Is there a gap in a chain of 3 species with biased exchange?

Each site of an infinite chain has the states |0⟩, |1⟩, |2⟩, and H = Σhᵢ, where hᵢ acts on 2 consecutive sites as P₁ + P₂ + (1/2)P₃, with orthogonal projectors on
P₁: |02⟩ − 2|20⟩
P₂: 2|12⟩ − 3|21⟩
P₃: |11⟩
Bound Δ, the infimum of the positive spectrum over all finite defects and domain walls between zero-energy states.

All bounds are rounded outwards (lower ones down, upper ones up). The percentage after “at least” comes from the printed bounds, and is rounded down.

The moves conserve the counts N(1) and N(2). Up to period 3, the repeating patterns on which no term acts are 0, 2, 01 and 001.

Upper bounds. H maps a finite defect in such patterns only to other shapes and positions of it, and any positive level among these is at least Δ (z is the Bloch phase per step, tried at ±1). A search of hundreds of defects for low levels gave these examples:
- …000 2 000… only hops, in steps of 1. On it 5H = 5 − 2z − 2z⁻¹. At z = 1 this is 1/5.
- …0101 2 0101… and …1010 2 1010… form a closed class, which travels in steps of 2. On it 65H = [[72,−30−26z⁻¹], [−30−26z,58]]. At z = 1 the lowest level is (65 − 7√65)/65 ≤ 0.1318.
- …222 1 222… only hops, in steps of 1. On it 13H = 13 − 6z − 6z⁻¹. At z = 1 this is 1/13.

On 3 sites, h₁+h₂ splits the strings on which it acts into connected classes:
002 020 200 (and 1 more with this spectrum): [[1,−2,0], [−2,5,−2], [0,−2,4]]/5, eigenvalues 0, 3/5, 7/5
011 (and 1 more with this spectrum): 1/2
012 021 201: [[20,−30,0], [−30,58,−26], [0,−26,52]]/65, characteristic polynomial x(65x² − 130x + 56), eigenvalues 0, (65 − 3√65)/65, (65 + 3√65)/65
102 120 210: [[13,−26,0], [−26,72,−30], [0,−30,45]]/65, characteristic polynomial x(65x² − 130x + 49), eigenvalues 0, (65 − 4√65)/65, (65 + 4√65)/65
111: 1
112 121 211: [[21,−12,0], [−12,26,−12], [0,−12,31]]/26, characteristic polynomial (x − 1)(676x² − 1352x + 363), eigenvalues (26 − √313)/26, 1, (26 + √313)/26
122 212 221: [[4,−6,0], [−6,13,−6], [0,−6,9]]/13, eigenvalues 0, 7/13, 19/13

Lower bounds. Let εₘ be the least nonzero level of m consecutive terms with open ends. Terms more than 1 apart commute, so their products are ≥ 0, and ‖h‖ ≤ 1. Squaring the block and adding its translates, as Knabe did, then gives Δ ≥ (mεₘ − 1)/(m − 1), which no length below makes positive. Gosset and Mozgunov's weights j(m + 1 − j) on the terms give (ε₇ − 1/12) at m = 7. A semidefinite program also finds a γ for which H² − γH splits into positive m-term pieces and positive distant products, so Δ ≥ γ.
m | largest matrix | εₘ ≥ | in the class of | Gosset–Mozgunov | unknowns in the program | γ | seconds
2 | 3 | 0.3195 | 112 | none | 3 | 0.0769230 | 0.03
3 | 6 | 0.2351 | 1122 | none | – | not run | 0.02
4 | 10 | 0.1886 | 11222 | none | – | not run | 0.04
5 | 20 | 0.1601 | 112222 | 0.0188 | – | not run | 0.1
6 | 35 | 0.1413 | 1122222 | 0.0354 | – | not run | 0.2
7 | 70 | 0.1283 | 11222222 | 0.0449 | – | not run | 0.6

A short certificate, checked exactly, is M = {h₁,h₂} + ΣᵢΣ_P aᵢ(P) g(P) Pᵢ ≥ 0, where h = Σg(P) P:
projector | g | a₁, a₂ | g − Σa
P₁ | 1 | 1/3, 23/39 | 1/13
P₂ | 1 | 6/13, 6/13 | 1/13
P₃ | 1/2 | 1/3, 7/78 | 1/13
The anticommutators have total weight 1 at distance 1, as in H², and farther terms commute and have products ≥ 0. So the translates of M add up to at most H² − (1/13)H, and Δ ≥ 1/13. On each class of connected states on which a term acts, M is
002 020 200 (and 1 more with this spectrum): [[115,−308,156], [−308,837,−442], [156,−442,260]]/975, characteristic polynomial x(24375x² − 30300x + 749), eigenvalues 0, 0.0252, 1.22
011: 7/156
012 021 201: [[360,−774,468], [−774,1681,−1040], [468,−1040,676]]/2535, characteristic polynomial x(12675x² − 13585x + 168), eigenvalues 0, 0.0125, 1.06
102 120 210: [[299,−910,468], [−910,2804,−1476], [468,−1476,810]]/2535, eigenvalues 0, 0.0128, 1.53
110: 1/6
111: 37/52
112 121 211: [[1250,−1188,432], [−1188,1800,−1548], [432,−1548,2143]]/2028, eigenvalues 0.00572, 0.584, 1.97
122 212 221: [[24,−60,36], [−60,150,−90], [36,−90,54]]/169, eigenvalues 0 (×2), 228/169

The certificate meets the last defect's level, so Δ = 1/13 exactly. The level ε₇ exceeds Δ by at least 66%.